Three-index conditions on a few orbitals: oxazole (C₃H₃NO) with C3–H3 at 1.8 Å, (8e, 8o)

The model geometry is planar Cs, with these bond lengths in Å: C1–C2 1.36; C1–N 1.37; C2–O 1.35; C3–O 1.34; C3–N 1.29; C1–H1 1.07; C2–H2 1.07; C3–H3 1.07. Angles: N–C1–C2 108°, O–C2–C1 108°, H1–C1–C2 130°, H2–C2–C1 134°, H3–C3–N 126°. From there C3–H3 is set to 1.8 Å, the pieces moving rigidly. H is the Coulomb Hamiltonian of 8 electrons in the 8 natural orbitals of a ¹A′ CASSCF/6-31G solution, with 14 inner orbitals (13 a′, 1 a″) kept full. This finite model is defined by its integrals in double precision, and its lower bounds say nothing about the continuum.

Orbitals (Cs labels; main atomic weights):
1 (a′): σ(C1–H1); H1 1s 42%, C1 2p 39%
2 (a″): π(C–C, C–N); C1 2p 40%, N 2p 37%
3 (a″): π(C1–C2, C3–N); C3 2p 35%, C2 2p 32%, N 2p 20%
4 (a′): σ(C3–H3); H3 1s 46%, C3 2p 35%
5 (a′): σ*(C3–H3); H3 1s 54%, C3 2p 26%
6 (a″): π*(C–C, C–O, C–N); C3 2p 39%, C2 2p 25%, N 2p 15%
7 (a″): π*(C–C, C–N); C1 2p 39%, N 2p 28%, C2 2p 21%
8 (a′): σ*(C1–H1); H1 1s 55%, C1 2p 22%

The determinant Φ with occupations |22220000⟩ lies at −244.3547 hartree. E is H's lowest singlet eigenvalue, in millihartree (mEh) from there, and −E will be called the correlation energy. On which orbitals must T1 and T2′ be imposed to mend the DQG lower bound?

Energy bounds are rounded outwards (lower ones down, upper ones up). The gaps and percentages that follow come from the printed numbers.

⟨H⟩ is linear in the one- and two-electron density matrices (the moments), so its minimum under conditions that every state obeys is a lower bound, here certified in interval arithmetic. The minimizing moments are called the optimum. With annihilators a, occupations n = a†a and their total N, ⟨B†B⟩ ≥ 0 for any linear combination B of monomials aa (D), a†a† (Q) or a†a (G). For aaa (T1) or a†aa (T2), the three-electron terms cancel in ⟨B†B + BB†⟩ ≥ 0. T2′ is ⟨B†B + CC†⟩ ≥ 0, where C is of type a†aa and B adds single annihilators to it. The moments are spin-invariant, and obey the sum rules ⟨X(N − 8)⟩ = ⟨XS_z⟩ = 0 for X = 1 or a†a.

Full CI (900 ¹A′ functions) gives a state Ψ with the leading weights |22220000⟩ 0.842, |22202000⟩ 0.061, |21120110⟩ 0.030, |22020200⟩ 0.022, |20220020⟩ 0.0090, |02220002⟩ 0.0066 and occupations 1.981, 1.935, 1.894, 1.855, 0.145, 0.099, 0.073, 0.018. Ψ proves E ≤ −131.138 and is numerically exact, so a lower bound's gap to that is its own slack. DQG gives E ≥ −143.60 in 0.2 s, a gap of 12.462 mEh, or 9.5% of the correlation energy.

Restricted to k orbitals, T1 and T2′ are matrices with one row for each operator, or k(2k² − k + 1) spin-adapted rows. The DQG optimum, with (uncertified) occupations 1.979, 1.924, 1.881, 1.850, 0.154, 0.112, 0.080, 0.021, violates them by over 10⁻⁵ on 21 of the 28 pairs, 56 of the 56 triples and 70 of the 70 quadruples of orbitals. An eigenvalue is the least value of a condition's mean square over B with coefficients of norm 1. Each line below adds the conditions on one of the most violated sets to DQG, or on all sets of a size at once, as separate matrices.
orbitals | rows | lowest eigenvalue | E ≥ | DQG gap closed
{2,7} | 14 | −0.0091 | −143.19 | 3.3%
{3,6} | 14 | −0.0066 | −143.50 | 0.8%
{2,3,7} | 48 | −0.0097 | −142.46 | 9.1%
{2,6,7} | 48 | −0.0093 | −142.63 | 7.8%
{2,7,8} | 48 | −0.0093 | −143.04 | 4.5%
{2,4,5,7} | 116 | −0.015 | −142.60 | 8.0%
{2,3,6,7} | 116 | −0.013 | −141.29 | 19%
{3,4,5,6} | 116 | −0.013 | −141.61 | 16%
{1,2,5,7} | 116 | −0.011 | −142.91 | 5.5%
all pairs | 392 | – | −142.50 | 8.8%
all triples | 2688 | – | −140.79 | 23%
all quadruples | 8120 | – | −137.61 | 48%

Now grow the best of those quadruples, 2 [π(C–C, C–N)], 3 [π(C1–C2, C3–N)], 6 [π*(C–C, C–O, C–N)] and 7 [π*(C–C, C–N)], by adding each time the orbital that exposes the lowest eigenvalue. The DQG optimum violates T1 on the set. For B = a₇↑a₃↑a₂↑ (braces are anticommutators), {B†, B} = n₂↑n₃↑n₇↑ + (1−n₂↑)(1−n₃↑)(1−n₇↑) = 1 − n₂↑ − n₃↑ − n₇↑ + n₂↑n₃↑ + n₂↑n₇↑ + n₃↑n₇↑ has the mean 0.001 in Ψ, but −0.006 in that optimum.
The DQG optimum violates T2′ on the set. Take B₁ = a†₂↓a₆↑a₂↑ and B₂ = a†₇↓a₇↑a₆↑.
rounded mean of | Ψ | DQG
{B₁†, B₁} = n₂↑(1−n₂↓)n₆↑ + (1−n₂↑)n₂↓(1−n₆↑) = n₂↓ − n₂↑n₂↓ + n₂↑n₆↑ − n₂↓n₆↑ | 0.010 | 0.001
{B₂†, B₂} = n₆↑n₇↑(1−n₇↓) + (1−n₆↑)(1−n₇↑)n₇↓ | 0.005 | 0.000
{B₁†, B₂} = −[n₆↑ + (1−n₆↑)]a†₂↑a†₇↓a₇↑a₂↓ = −a†₂↑a†₇↓a₇↑a₂↓ | −0.005 | −0.006
In the last column B₂ has a mean square of about zero, which by Cauchy–Schwarz leaves no room for such a cross term. For B = B₁ + B₂, ⟨B†B + BB†⟩ = 0.001 + 0.000 − 2×0.006 = −0.011, against 0.005 in Ψ. With 116 rows on {2,3,6,7} (0.3 s), E ≥ −141.29: 19% of the DQG gap is closed.

Adding orbital 1, 4, 5 or 8 would expose an eigenvalue of −0.0055, −0.0058, −0.0064 or −0.0055, so 5 [σ*(C3–H3)] is next. The previous optimum violates T1 on the enlarged set. Take B₁ = a₅↓a₅↑a₂↑, B₂ = a₆↓a₆↑a₂↑ and B₃ = a₇↓a₇↑a₂↑.
rounded mean of | Ψ | optimum
{B₁†, B₁} = n₂↑n₅↑n₅↓ + (1−n₂↑)(1−n₅↑)(1−n₅↓) = 1 − n₂↑ − n₅↑ − n₅↓ + n₂↑n₅↑ + n₂↑n₅↓ + n₅↑n₅↓ | 0.09466 | 0.09043
{B₂†, B₂} = n₂↑n₆↑n₆↓ + (1−n₂↑)(1−n₆↑)(1−n₆↓) | 0.03473 | 0.03764
{B₃†, B₃} = n₂↑n₇↑n₇↓ + (1−n₂↑)(1−n₇↑)(1−n₇↓) | 0.01082 | 0.01098
{B₁†, B₂} = [n₂↑ + (1−n₂↑)]a†₅↑a†₅↓a₆↓a₆↑ = a†₅↑a†₅↓a₆↓a₆↑ | 0.00366 | 0.00941
{B₁†, B₃} = [n₂↑ + (1−n₂↑)]a†₅↑a†₅↓a₇↓a₇↑ = a†₅↑a†₅↓a₇↓a₇↑ | 0.00114 | −0.00242
{B₂†, B₃} = [n₂↑ + (1−n₂↑)]a†₆↑a†₆↓a₇↓a₇↑ = a†₆↑a†₆↓a₇↓a₇↑ | 0.01773 | 0.02003
For B = B₁ − 5B₂ + 9B₃, the last column gives ⟨B†B + BB†⟩ = 0.09043 + 25×0.03764 + 81×0.01098 − 10×0.00941 − 18×0.00242 − 90×0.02003 = −0.01955, against 0.22755 in Ψ.
The previous optimum violates T2′ on the enlarged set. For B = a†₅↓a₆↑a₅↑, {B†, B} = n₅↑(1−n₅↓)n₆↑ + (1−n₅↑)n₅↓(1−n₆↑) = n₅↓ − n₅↑n₅↓ + n₅↑n₆↑ − n₅↓n₆↑ has the mean 0.0010 in Ψ, but −0.0012 in that optimum. With 230 rows on {2,3,5,6,7} (0.4 s), E ≥ −140.57: 24% of the DQG gap is closed.

Adding orbital 1, 4 or 8 would expose an eigenvalue of −0.0067, −0.023 or −0.0075, so 4 [σ(C3–H3)] is next. The previous optimum violates T1 on the enlarged set. Take B₁ = a₅↓a₅↑a₃↑ and B₂ = a₆↓a₅↑a₄↑.
rounded mean of | Ψ | optimum
{B₁†, B₁} = n₃↑n₅↑n₅↓ + (1−n₃↑)(1−n₅↑)(1−n₅↓) = 1 − n₃↑ − n₅↑ − n₅↓ + n₃↑n₅↑ + n₃↑n₅↓ + n₅↑n₅↓ | 0.109 | 0.105
{B₂†, B₂} = n₄↑n₅↑n₆↓ + (1−n₄↑)(1−n₅↑)(1−n₆↓) | 0.004 | −0.001
{B₁†, B₂} = [n₅↑ + (1−n₅↑)]a†₃↑a†₅↓a₆↓a₄↑ = a†₃↑a†₅↓a₆↓a₄↑ | 0.018 | 0.020
The last column's −0.001 for B₂ is already impossible, and the cross term makes it worse. For B = B₁ − 4B₂, ⟨B†B + BB†⟩ = 0.105 − 16×0.001 − 8×0.020 = −0.071, against 0.029 in Ψ.
The previous optimum violates T2′ on the enlarged set. Take B₁ = a†₃↓a₆↓a₄↑ and B₂ = a†₄↓a₅↓a₄↑.
rounded mean of | Ψ | optimum
{B₁†, B₁} = (1−n₃↓)n₄↑n₆↓ + n₃↓(1−n₄↑)(1−n₆↓) = n₃↓ − n₃↓n₄↑ − n₃↓n₆↓ + n₄↑n₆↓ | 0.092 | 0.084
{B₂†, B₂} = n₄↑(1−n₄↓)n₅↓ + (1−n₄↑)n₄↓(1−n₅↓) | 0.005 | 0.001
{B₁†, B₂} = −[n₄↑ + (1−n₄↑)]a†₄↓a†₆↓a₅↓a₃↓ = −a†₄↓a†₆↓a₅↓a₃↓ | −0.017 | −0.022
In the last column the cross term's size exceeds the Cauchy–Schwarz limit √(0.084×0.001) = 0.009. For B = B₁ + 3B₂, ⟨B†B + BB†⟩ = 0.084 + 9×0.001 − 6×0.022 = −0.039, against 0.035 in Ψ. With 402 rows on {2,3,4,5,6,7} (0.8 s), E ≥ −135.92: 62% of the DQG gap is closed.

Adding orbital 1 or 8 would expose an eigenvalue of −0.011 or −0.0075, so 1 [σ(C1–H1)] is next. With 644 rows on {1,2,3,4,5,6,7} (2.5 s), E ≥ −134.31: 75% of the DQG gap is closed.

Orbital 8 [σ*(C1–H1)] comes last. With 968 rows on {1,2,3,4,5,6,7,8} (4.1 s), E ≥ −131.520: 97% of the DQG gap is closed, and 0.382 mEh (0.29% of the correlation energy) is left.

Leaving one orbital out loses part of the full gain, from DQG to T1 and T2′ on all orbitals:
orbital | occupation in Ψ | E ≥ | share of the full gain lost
1 [σ(C1–H1)] | 1.981 | −134.78 | 27%
2 [π(C–C, C–N)] | 1.935 | −136.93 | 45%
3 [π(C1–C2, C3–N)] | 1.894 | −137.95 | 53%
4 [σ(C3–H3)] | 1.855 | −136.20 | 39%
5 [σ*(C3–H3)] | 0.145 | −136.14 | 38%
6 [π*(C–C, C–O, C–N)] | 0.099 | −137.88 | 53%
7 [π*(C–C, C–N)] | 0.073 | −137.77 | 52%
8 [σ*(C1–H1)] | 0.018 | −134.31 | 23%

So 6 of the 8 orbitals, with 42% of the rows, bring 64% of what all 8 gain.